Is there a gap in a qutrit chain with the moves 01 ↔ 10 and 12 ↔ 21?

Each site of an infinite chain has the states |0⟩, |1⟩, |2⟩, and H = Σhᵢ, where hᵢ acts on 2 consecutive sites as 3P₁ + P₂ + (1/2)P₃, with orthogonal projectors on
P₁: |01⟩ − 3|10⟩
P₂: 3|12⟩ − |21⟩
P₃: |20⟩
Bound Δ, the infimum of the positive spectrum over all finite defects and domain walls between zero-energy states.

All bounds are rounded outwards (lower ones down, upper ones up). The percentage after “at least” comes from the printed bounds, and is rounded down.

The moves conserve the counts N(1) and N(2). Up to period 3, the repeating patterns on which no term acts are 0, 1 and 2.

Upper bounds. H maps a finite defect in such patterns only to other shapes and positions of it, and any positive level among these is at least Δ (z is the Bloch phase per step, tried at ±1). A search of hundreds of defects for low levels gave these examples:
- …000 1 000… only hops, in steps of 1. On it 10H = 30 − 9z − 9z⁻¹. At z = 1 this is 6/5.
- …222 000… cannot move. On it H = 1/2.
- …111 2 111… only hops, in steps of 1. On it 10H = 10 − 3z − 3z⁻¹. At z = 1 this is 2/5.

On 3 sites, h₁+h₂ splits the strings on which it acts into connected classes:
001 010 100 (and 1 more with this spectrum): [[3,−9,0], [−9,30,−9], [0,−9,27]]/10, eigenvalues 0, 21/10, 39/10
012 021 102: [[12,−3,−9], [−3,1,0], [−9,0,27]]/10, characteristic polynomial x(100x² − 400x + 273), eigenvalues 0, (20 − √127)/10, (20 + √127)/10
020 (and 3 more with this spectrum): 1/2
112 121 211 (and 1 more with this spectrum): [[9,−3,0], [−3,10,−3], [0,−3,1]]/10, eigenvalues 0, 7/10, 13/10
120 201 210: [[14,0,−3], [0,8,−9], [−3,−9,28]]/10, characteristic polynomial 100x³ − 500x² + 638x − 193, eigenvalues 0.442, 1.37, 3.19

Lower bounds. Let εₘ be the least nonzero level of m consecutive terms with open ends. Terms more than 1 apart commute, so their products are ≥ 0, and ‖h‖ ≤ 3. Squaring the block and adding its translates, as Knabe did, then gives Δ ≥ (mεₘ − 3)/(m − 1). Gosset and Mozgunov's weights j(m + 1 − j) on the terms give (ε₇ − 1/4) at m = 7. A semidefinite program also finds a γ for which H² − γH splits into positive m-term pieces and positive distant products, so Δ ≥ γ.
m | largest matrix | εₘ ≥ | in the class of | Knabe | Gosset–Mozgunov | unknowns in the program | γ | seconds
2 | 3 | 0.4422 | 120 | none | none | 3 | 0.399999 | 0.02
3 | 6 | 0.4335 | 1120 | none | none | – | not run | 0.01
4 | 10 | 0.4321 | 11120 | none | none | – | not run | 0.02
5 | 20 | 0.4318 | 111120 | none | 0.00353 | – | not run | 0.05
6 | 35 | 0.4318 | 1111120 | none | 0.114 | – | not run | 0.1
7 | 70 | 0.4318 | 11111120 | 0.00376 | 0.1818 | – | not run | 0.3

A short certificate, checked exactly, is M = {h₁,h₂} + ΣᵢΣ_P aᵢ(P) g(P) Pᵢ ≥ 0, where h = Σg(P) P:
projector | g | a₁, a₂ | g − Σa
P₁ | 3 | 1, 8/5 | 2/5
P₂ | 1 | 3/10, 3/10 | 2/5
P₃ | 1/2 | 1/10, 0 | 2/5
The anticommutators have total weight 1 at distance 1, as in H², and farther terms commute and have products ≥ 0. So the translates of M add up to at most H² − (2/5)H, and Δ ≥ 2/5. On each class of connected states on which a term acts, M is
001 010 100 (and 1 more with this spectrum): [[48,−171,81], [−171,624,−333], [81,−333,270]]/100, characteristic polynomial x(10000x² − 94200x + 64701), eigenvalues 0, 0.746, 8.67
012 021 102: [[111,−18,−171], [−18,3,27], [−171,27,270]]/100, characteristic polynomial x(10000x² − 38400x + 819), eigenvalues 0, 0.0214, 3.82
020 (and 1 more with this spectrum): 0
112 121 211 (and 1 more with this spectrum): [[27,−36,9], [−36,48,−12], [9,−12,3]]/100, eigenvalues 0 (×2), 39/50
120 201 210: [[117,27,−105], [27,83,−198], [−105,−198,489]]/100, eigenvalues 0.00229, 0.950, 5.94
200 (and 1 more with this spectrum): 1/20

The certificate meets the last defect's level, so Δ = 2/5 exactly. The level ε₇ exceeds Δ by at least 7.9%.